Thermal magnetization of the spin-½ Ising ferromagnet in a tilted field on the bilayer honeycomb lattice at T = 6

The infinite bilayer honeycomb lattice has sites A, B, C and D in each cell (x,y). The bonds are A–B, A–C, A–C(−1,0), A–C(0,−1), B–D, B–D(−1,0), B–D(0,−1), C–D and their translates, where a bare letter means cell 0. Each site has Pauli matrices X, Y, Z, and H is the sum of −ZᵢZⱼ over bonds and −Xᵢ − 2 Zᵢ over sites. Bound ⟨Z₁⟩, where spin 1 is on A, in any equilibrium state at temperature T = 6 that has all of H's symmetries.

Bounds are rounded outwards (lower ones down, upper ones up), unless marked "about". Gaps come from the printed numbers.

In equilibrium no local operator a can lower the free energy, which gives the energy–entropy balance ⟨a†[H,a]⟩/T ≥ ⟨a†a⟩ ln(⟨a†a⟩/⟨aa†⟩). The right side is convex, and so at least its tangent (1 + t)⟨a†a⟩ − c⟨aa†⟩ whenever c ≥ eᵗ.

Number the nearby sites 2 = B, 3 = C, 4 = C(−1,0), 5 = C(0,−1), 6 = D, 7 = D(−1,0), 8 = D(0,−1). Then [H, X₁] = −2iY₁Z₂ − 2iY₁Z₃ − 2iY₁Z₄ − 2iY₁Z₅ − 4iY₁ and [H, Z₁] = 2iY₁, and so on. Symmetry, with complex conjugation, reduces the averages needed below to m₁ = ⟨Z₁⟩, m₂ = ⟨Z₁Z₂⟩, m₃ = ⟨X₁⟩, m₄ = ⟨Z₁Z₃⟩, m₅ = ⟨Z₁Z₂Z₃⟩, m₆ = ⟨Z₂Z₃⟩, m₇ = ⟨X₁Z₂⟩, m₈ = ⟨X₁Z₃⟩, m₉ = ⟨Y₁Y₂⟩ and m₁₀ = ⟨X₁Z₂Z₃⟩. Each inequality is scaled to whole numbers.

For a lower bound:
a = X₂ + iY₂ + Z₁X₂ + iZ₁Y₂ has ⟨a†a⟩ = 4 − 4m₂, ⟨aa†⟩ = 4 + 8m₁ + 4m₂ and ⟨a†[H,a]⟩ = −24 − 24m₁ + 24m₂ + 8m₃ + 24m₄ + 24m₅ − 24m₆, and with t = 0, c = 1 gives −3 + 3m₁ + 9m₂ + m₃ + 3m₄ + 3m₅ − 3m₆ ≥ 0.
a = X₂ + iY₂ + Z₂ has ⟨a†a⟩ = 3 − 2m₁ + 2m₃, ⟨aa†⟩ = 3 + 2m₁ − 2m₃ and ⟨a†[H,a]⟩ = −4 − 10m₁ + 4m₂ + 12m₄ − 2m₇ − 6m₈, and with t = 1/2, c = 5/3 gives −1 + 28m₁ + 4m₂ − 38m₃ + 12m₄ − 2m₇ − 6m₈ ≥ 0.
a = X₂ + iY₂ − Z₁Z₂ has ⟨a†a⟩ = 3 − 2m₁ − 2m₇, ⟨aa†⟩ = 3 + 2m₁ + 2m₇ and ⟨a†[H,a]⟩ = −8 − 12m₁ + 6m₂ + 8m₃ + 12m₄ + 4m₇ − 2m₉ + 6m₁₀, and with t = 1/2, c = 5/3 gives −5 + 26m₁ + 6m₂ + 8m₃ + 12m₄ + 42m₇ − 2m₉ + 6m₁₀ ≥ 0.
a = X₂ + iY₂ − Z₁X₂ − iZ₁Y₂ has ⟨a†a⟩ = 4 − 8m₁ + 4m₂, ⟨aa†⟩ = 4 − 4m₂ and ⟨a†[H,a]⟩ = −8 − 8m₁ − 8m₂ + 8m₃ + 24m₄ − 24m₅ + 24m₆ − 8m₇, and with t = 1, c = 11/4 gives 5 + 44m₁ − 61m₂ + 4m₃ + 12m₄ − 12m₅ + 12m₆ − 4m₇ ≥ 0.
a = X₁X₂ + iX₁Y₂ + iY₁X₂ − Y₁Y₂ has ⟨a†a⟩ = 4 − 8m₁ + 4m₂, ⟨aa†⟩ = 4 + 8m₁ + 4m₂ and ⟨a†[H,a]⟩ = −32 + 16m₁ − 32m₂ + 8m₃ + 48m₄ − 48m₅ + 48m₆ − 8m₇, and with t = 1, c = 11/4 gives −7 + 122m₁ − 7m₂ + 4m₃ + 24m₄ − 24m₅ + 24m₆ − 4m₇ ≥ 0.
Added with weights 95, 5, 2, 14, 5, these make −265 + 1703m₁ − 2m₂ − 3m₃ + 657m₄ − 3m₅ + 3m₆ − 2m₇ − 30m₈ − 4m₉ + 12m₁₀ ≥ 0. As no m exceeds 1 in size, m₁ ≥ −451/1703, about −0.265.

For an upper bound:
a = X₂ − iY₂ has ⟨a†a⟩ = 2 + 2m₁, ⟨aa†⟩ = 2 − 2m₁ and ⟨a†[H,a]⟩ = 8 + 24m₁ + 4m₂ + 2m₃ + 12m₄, and with t = 2, c = 15/2 gives 31 − 51m₁ + 2m₂ + m₃ + 6m₄ ≥ 0.
As no m exceeds 1 in size, m₁ ≤ 40/51, about 0.784.

Imposing this for every a on k connected sites, at 12 equally spaced t up to ±1.1, with stationarity and positive density matrices on k + 1 sites, is a semidefinite program. Gaps are relative to the last interval's midpoint, 0.652.
k | shapes of k sites | unknown averages | m₁ ≥ | m₁ ≤ | gap | time
1 | 1 | 10 | −0.311 | 0.930 | 190% | 0.08 s
2 | 2 | 42 | 0.367 | 0.838 | 72% | 0.4 s
3 | 2 | 303 | 0.483 | 0.821 | 52% | 9 s
The short upper bound above beats the rows k = 2 and 3, whose grid lacks its t = 2.

At k = 3, the range is [−0.822, 0.987] without the balance inequalities, [0.442, 0.987] with only the negative t, [0.265, 0.822] with only the positive t, and [0.465, 0.987] with four t up to ±0.9. Leaving out stationarity gives [0.474, 0.823]. At other temperatures, with the t spaced to suit, it is [0.093, 0.104] at T = 24, [0.209, 0.261] at T = 12, [0.846, 0.987] at T = 3 and [0.976, 0.987] at T = 3/2.